An atom without the Pauli principle: 16 bosons around a charge 16

In atomic units and in the continuum, 16 bosons of unit mass around a fixed charge 16 have H = Σ (pᵢ²/2 − 16/rᵢ) + Σ 1/rᵢⱼ, with 120 pairs. Bound the lowest energy E.

Final and intermediate bounds are rounded outwards (lower ones down, upper ones up). Gaps and percentages come from the printed numbers.

1. No repulsion. All 16 can be in 1s, so E ≥ −16·16²/2 = −2048.

2. Pair projections. Let Pᵢ project particle i on e^(−16r), outside which its energy is at least −32. Two particles in e^(−16r) have ⟨r₁₂⟩ = 35/256, so by Cauchy–Schwarz 1/rᵢⱼ ≥ (256/35)PᵢPⱼ. With n = Σ Pᵢ,
H ≥ −512 − 96n + (128/35)n(n − 1).
Raising n lowers this while n < 105/8, so the worst n is 14: E ≥ −512 − 1344 + 665.6 ≥ −1191.

3. Onsager's inequality with a fitted potential. The kernel (1 − e^(−μr))/r < 1/r is positive definite, and completing its square about a potential u(r)/r with u(0) = 0 gives Σ 1/rᵢⱼ ≥ Σ u(rᵢ)/rᵢ − ½∫(u′² + u″²/μ²)dr − 8μ. Choose a positive orbital φ with the cusp 16, and read off the Φ = u/r that makes it the ground state of p²/2 − 16/r + Φ. The rows are at and near φ's optimized power.
For φ = y·e^(−9r) with y = 1/(1 + 7r), the level is −40.5 and Φ = 112y + 49y². Then u′ = 63y² + 98y³, u″ = −7(126y³ + 294y⁴) and dr = −dy/(7y²), so
∫u′² = (63²/3 + 63·49 + 0.8·49²)/7 = 904.4, ∫u″² = 7·(0.8·63² + 4·63·49 + 36·49²/7) ≤ 195100,
and μ = 30 gives E ≥ −16·40.5 − 904.4/2 − 195100/(2·30²) − 240 ≥ −1449.
For φ = y^2.2·e^(−6.54r) with y = 1/(1 + 4.3r), the level is −21.3858 and Φ = 102.5464y + 65.0848y². Then u′ = 37.4616y² + 130.1696y³, u″ = −4.3(74.9232y³ + 390.5088y⁴) and dr = −dy/(4.3y²), so
∫u′² = (37.4616²/3 + 37.4616·65.0848 + 0.8·65.0848²)/4.3 ≤ 1464, ∫u″² = 4.3·(0.8·37.4616² + 4·37.4616·65.0848 + 36·65.0848²/7) ≤ 140500,
and μ = 26 gives E ≥ −16·21.3858 − 1464/2 − 140500/(2·26²) − 208 ≥ −1387.

4. A trial state. All 16 in e^(−ζr), where ⟨1/r₁₂⟩ = 5ζ/8, have ⟨H⟩ = 8ζ² − 256ζ + 75ζ. At ζ = 181/16, E ≤ −16·(181/16)²/2 = −32761/32 ≤ −1023.

Result: −1191 ≤ E ≤ −1023. Relative to the trial energy's rise above step 1, 1025, the gaps are 16.4% (pair projections) and 35.5% (Onsager, fitted orbital). The best product state has −1051 (uncertified), 140 above the lower bound and 28 below the upper. For the power 2.2, the terms in μ come to about 312, or 85.7% of that bound's gap of 364.

Second case. 16 bosons of unit mass around a fixed charge 20 have H = Σ (pᵢ²/2 − 20/rᵢ) + Σ 1/rᵢⱼ, with 120 pairs.

1. No repulsion. All 16 can be in 1s, so E ≥ −16·20²/2 = −3200.

2. Pair projections. Let Pᵢ project particle i on e^(−20r), outside which its energy is at least −50. Two particles in e^(−20r) have ⟨r₁₂⟩ = 7/64, so by Cauchy–Schwarz 1/rᵢⱼ ≥ (64/7)PᵢPⱼ. With n = Σ Pᵢ,
H ≥ −800 − 150n + (32/7)n(n − 1).
Raising n lowers this while n < 525/32, so the worst n is 16: E ≥ −800 − 2400 + 7680/7 = −14720/7 ≥ −2103.

3. Hulthén screening. With v = δ/(e^(δr) − 1), 16 bosons in the potential −20v have at least S = −8(20 − δ/2)² = −3200 + 160δ − 2δ². A cloud with potential Q(1/r − v) turns p²/2 − 20/r into Q/20 of the screened operator plus 1 − Q/20 of the bare one, and each is filled separately. The kernel w = 1/r − v has a positive Fourier transform (Mathieu's inequality), and w(0) = δ/2. So the w-energy of 16 unit charges and a central −Q, self-energies included, isn't negative: Σ 1/rᵢⱼ ≥ QΣ w(rᵢ) − (16 + Q²)δ/4. The rows show the best Q from a scan of integers, and a few others.
Q = 8: E ≥ (2/5)S − (3/5)·3200 − (16/4 + 64/4)δ ≥ −3200 + 44δ − 0.8δ², at least −2596 for δ = 28.
Q = 11: E ≥ (11/20)S − (9/20)·3200 − (16/4 + 121/4)δ ≥ −3200 + 53.75δ − 1.1δ², at least −2544 for δ = 24.
Q = 16: E ≥ (4/5)S − (1/5)·3200 − (16/4 + 256/4)δ ≥ −3200 + 60δ − 1.6δ², at least −2638 for δ = 19.

4. Onsager's inequality with a fitted potential. The kernel (1 − e^(−μr))/r < 1/r is positive definite, and completing its square about a potential u(r)/r with u(0) = 0 gives Σ 1/rᵢⱼ ≥ Σ u(rᵢ)/rᵢ − ½∫(u′² + u″²/μ²)dr − 8μ.
For φ = y^0.7·e^(−13.7r) with y = 1/(1 + 9r), the level is −93.845 and Φ = 143.01y + 48.195y². Then u′ = 94.815y² + 96.39y³, u″ = −9(189.63y³ + 289.17y⁴) and dr = −dy/(9y²), so
∫u′² = (94.815²/3 + 94.815·48.195 + 0.8·48.195²)/9 ≤ 1048, ∫u″² = 9·(0.8·94.815² + 4·94.815·48.195 + 36·48.195²/7) ≤ 336800,
and μ = 35 gives E ≥ −16·93.845 − 1048/2 − 336800/(2·35²) − 280 ≥ −2443.
For φ = y^1.4·e^(−11.6r) with y = 1/(1 + 6r), the level is −67.28 and Φ = 147.84y + 60.48y². Then u′ = 87.36y² + 120.96y³, u″ = −6(174.72y³ + 362.88y⁴) and dr = −dy/(6y²), so
∫u′² = (87.36²/3 + 87.36·60.48 + 0.8·60.48²)/6 ≤ 1793, ∫u″² = 6·(0.8·87.36² + 4·87.36·60.48 + 36·60.48²/7) ≤ 276400,
and μ = 30 gives E ≥ −16·67.28 − 1793/2 − 276400/(2·30²) − 240 ≥ −2367.
For φ = y³·e^(−6.8r) with y = 1/(1 + 4.4r), the level is −23.12 and Φ = 147.84y + 116.16y². Then u′ = 31.68y² + 232.32y³, u″ = −4.4(63.36y³ + 696.96y⁴) and dr = −dy/(4.4y²), so
∫u′² = (31.68²/3 + 31.68·116.16 + 0.8·116.16²)/4.4 ≤ 3366, ∫u″² = 4.4·(0.8·31.68² + 4·31.68·116.16 + 36·116.16²/7) ≤ 373700,
and μ = 36 gives E ≥ −16·23.12 − 3366/2 − 373700/(2·36²) − 288 ≥ −2486.

5. A trial state. All 16 in e^(−ζr), where ⟨1/r₁₂⟩ = 5ζ/8, have ⟨H⟩ = 8ζ² − 320ζ + 75ζ. At ζ = 245/16, E ≤ −16·(245/16)²/2 = −60025/32 ≤ −1875.

Result: −2103 ≤ E ≤ −1875. Relative to the trial energy's rise above step 1, 1325, the gaps are 17.2% (pair projections), 50.5% (Onsager, Hulthén cloud) and 37.1% (Onsager, fitted orbital). The best product state has −1902 (uncertified). For the power 1.4, the terms in μ come to about 394, or 80.1% of that bound's gap of 492.

Third case. 16 bosons of unit mass around a fixed charge 24 have H = Σ (pᵢ²/2 − 24/rᵢ) + Σ 1/rᵢⱼ, with 120 pairs.

1. No repulsion. All 16 can be in 1s, so E ≥ −16·24²/2 = −4608.

2. Pair projections. Let Pᵢ project particle i on e^(−24r), outside which its energy is at least −72. Two particles in e^(−24r) have ⟨r₁₂⟩ = 35/384, so by Cauchy–Schwarz 1/rᵢⱼ ≥ (384/35)PᵢPⱼ. With n = Σ Pᵢ,
H ≥ −1152 − 216n + (192/35)n(n − 1).
Raising n lowers this while n < 315/16, so the worst n is 16: E ≥ −1152 − 3456 + 9216/7 = −23040/7 ≥ −3292.

3. Onsager's inequality with a fitted potential. The kernel (1 − e^(−μr))/r < 1/r is positive definite, and completing its square about a potential u(r)/r with u(0) = 0 gives Σ 1/rᵢⱼ ≥ Σ u(rᵢ)/rᵢ − ½∫(u′² + u″²/μ²)dr − 8μ.
For φ = y^0.5·e^(−17.5r) with y = 1/(1 + 13r), the level is −153.125 and Φ = 198.25y + 63.375y². Then u′ = 134.875y² + 126.75y³, u″ = −13(269.75y³ + 380.25y⁴) and dr = −dy/(13y²), so
∫u′² = (134.875²/3 + 134.875·63.375 + 0.8·63.375²)/13 ≤ 1372, ∫u″² = 13·(0.8·134.875² + 4·134.875·63.375 + 36·63.375²/7) ≤ 902200,
and μ = 50 gives E ≥ −16·153.125 − 1372/2 − 902200/(2·50²) − 400 ≥ −3717.
For φ = y·e^(−16r) with y = 1/(1 + 8r), the level is −128 and Φ = 192y + 64y². Then u′ = 128y² + 128y³, u″ = −8(256y³ + 384y⁴) and dr = −dy/(8y²), so
∫u′² = (128²/3 + 128·64 + 0.8·64²)/8 ≤ 2117, ∫u″² = 8·(0.8·128² + 4·128·64 + 36·64²/7) ≤ 535600,
and μ = 40 gives E ≥ −16·128 − 2117/2 − 535600/(2·40²) − 320 ≥ −3594.
For φ = y²·e^(−13.2r) with y = 1/(1 + 5.4r), the level is −87.12 and Φ = 200.88y + 87.48y². Then u′ = 113.4y² + 174.96y³, u″ = −5.4(226.8y³ + 524.88y⁴) and dr = −dy/(5.4y²), so
∫u′² = (113.4²/3 + 113.4·87.48 + 0.8·87.48²)/5.4 ≤ 3765, ∫u″² = 5.4·(0.8·113.4² + 4·113.4·87.48 + 36·87.48²/7) ≤ 482400,
and μ = 40 gives E ≥ −16·87.12 − 3765/2 − 482400/(2·40²) − 320 ≥ −3748.

4. A trial state. All 16 in e^(−ζr), where ⟨1/r₁₂⟩ = 5ζ/8, have ⟨H⟩ = 8ζ² − 384ζ + 75ζ. At ζ = 309/16, E ≤ −16·(309/16)²/2 = −95481/32 ≤ −2983.

Result: −3292 ≤ E ≤ −2983. Relative to the trial energy's rise above step 1, 1625, the gaps are 19.0% (pair projections) and 37.6% (Onsager, fitted orbital). The best product state has −3009 (uncertified). For the power 1, the terms in μ come to about 487, or 79.7% of that bound's gap of 611.